Seven particles on a line with contact forces, of masses 1, 1, 1, 1, 1, 1 and 1

In the 1D continuum (ħ = 1), seven particles with masses 1, 1, 1, 1, 1, 1 and 1 have
H = p₁²/2 + p₂²/2 + p₃²/2 + p₄²/2 + p₅²/2 + p₆²/2 + p₇²/2 − δ(x₁₆) − δ(x₁₇) − δ(x₂₆) − δ(x₂₇) − δ(x₃₆) − δ(x₃₇) − δ(x₄₆) − δ(x₄₇) − δ(x₅₆) − δ(x₅₇) − 6δ(x₆₇).
E is the bottom of the spectrum at zero total momentum, with no exchange symmetry imposed. Here xᵢⱼ = xᵢ − xⱼ.

Final and intermediate bounds are rounded outwards (lower ones down, upper ones up). Percentage gaps come from the printed bounds.

1. Pairs. If the momentum k is conjugate to a separation x, the lowest level of ak² − gδ(x) is −g²/(4a). A sum of such terms is at least the sum of their minima, and repulsions can be dropped. If each particle splits its kinetic energy equally among its attractive pairs, they get a = 1/3, 1/3, 1/3, 1/3, 1/3, 1/3, 1/3, 1/3, 1/3, 1/3, 1/6, and E ≥ −(10/(1/3) + 36/(1/6))/4 = −61.5.

2. Local energy. The kinks of ψ = exp(−(1/2)(|x₁₆| + |x₁₇| + |x₂₆| + |x₂₇| + |x₃₆| + |x₃₇| + |x₄₆| + |x₄₇| + |x₅₆| + |x₅₇| + 6|x₆₇|)) cancel every δ. With the particles in a given order, ψ decays along each gap at a rate that sums the coefficients across it. Let Q = Σ (change of rate at a particle)²/(its mass). With rates in units of 1/2, Hψ/ψ = −(1/8)Q. Up to symmetry, with relative multiplicities marked ×, the orders are
1234567 (×2): rates 2, 4, 6, 8, 10, 11; Q = 2² + 2² + 2² + 2² + 2² + 1² + 11² = 142
1234657 (×2): rates 2, 4, 6, 8, 11, 11; Q = 2² + 2² + 2² + 2² + 3² + 11² = 146
1234675 (×2): rates 2, 4, 6, 8, 11, 2; Q = 2² + 2² + 2² + 2² + 3² + 9² + 2² = 110
1236457 (×2): rates 2, 4, 6, 11, 11, 11; Q = 2² + 2² + 2² + 5² + 11² = 158
1236475 (×2): rates 2, 4, 6, 11, 11, 2; Q = 2² + 2² + 2² + 5² + 9² + 2² = 122
1236745 (×2): rates 2, 4, 6, 11, 4, 2; Q = 2² + 2² + 2² + 5² + 7² + 2² + 2² = 94
1263457 (×2): rates 2, 4, 11, 11, 11, 11; Q = 2² + 2² + 7² + 11² = 178
1263475 (×2): rates 2, 4, 11, 11, 11, 2; Q = 2² + 2² + 7² + 9² + 2² = 142
1263745: rates 2, 4, 11, 11, 4, 2; Q = 2² + 2² + 7² + 7² + 2² + 2² = 114
1623457 (×2): rates 2, 11, 11, 11, 11, 11; Q = 2² + 9² + 11² = 206
1623475: rates 2, 11, 11, 11, 11, 2; Q = 2² + 9² + 9² + 2² = 170
6123457: rates 11, 11, 11, 11, 11, 11; Q = 11² + 11² = 242
By Barta's inequality the worst order, 6123457, gives E ≥ −(1/8)·242 = −30.25.

3. The same ψ as a trial state. An order's weight is its relative multiplicity (1 unless marked) over the product of its rates:
Σ weights = 2/42240 + 2/46464 + 2/8448 + 2/63888 + 2/11616 + 2/4224 + 2/117128 + 2/21296 + 1/7744 + 2/322102 + 1/58564 + 1/1771561 ≤ 0.0012681,
Σ weights·Q = 284/42240 + 292/46464 + 220/8448 + 316/63888 + 244/11616 + 188/4224 + 356/117128 + 284/21296 + 114/7744 + 412/322102 + 170/58564 + 242/1771561 ≥ 0.14492,
so E ≤ −(1/8)·0.14492/0.0012681 ≤ −14.28.

Result: −30.25 ≤ E ≤ −14.28. Relative to the trial state's total binding, 14.28, the gaps are 331% (equal shares) and 112% (local energy). Orders equivalent to 6123457 hold 0.045% of ψ², and those equivalent to 1236745, with the largest weight, hold 37.3%.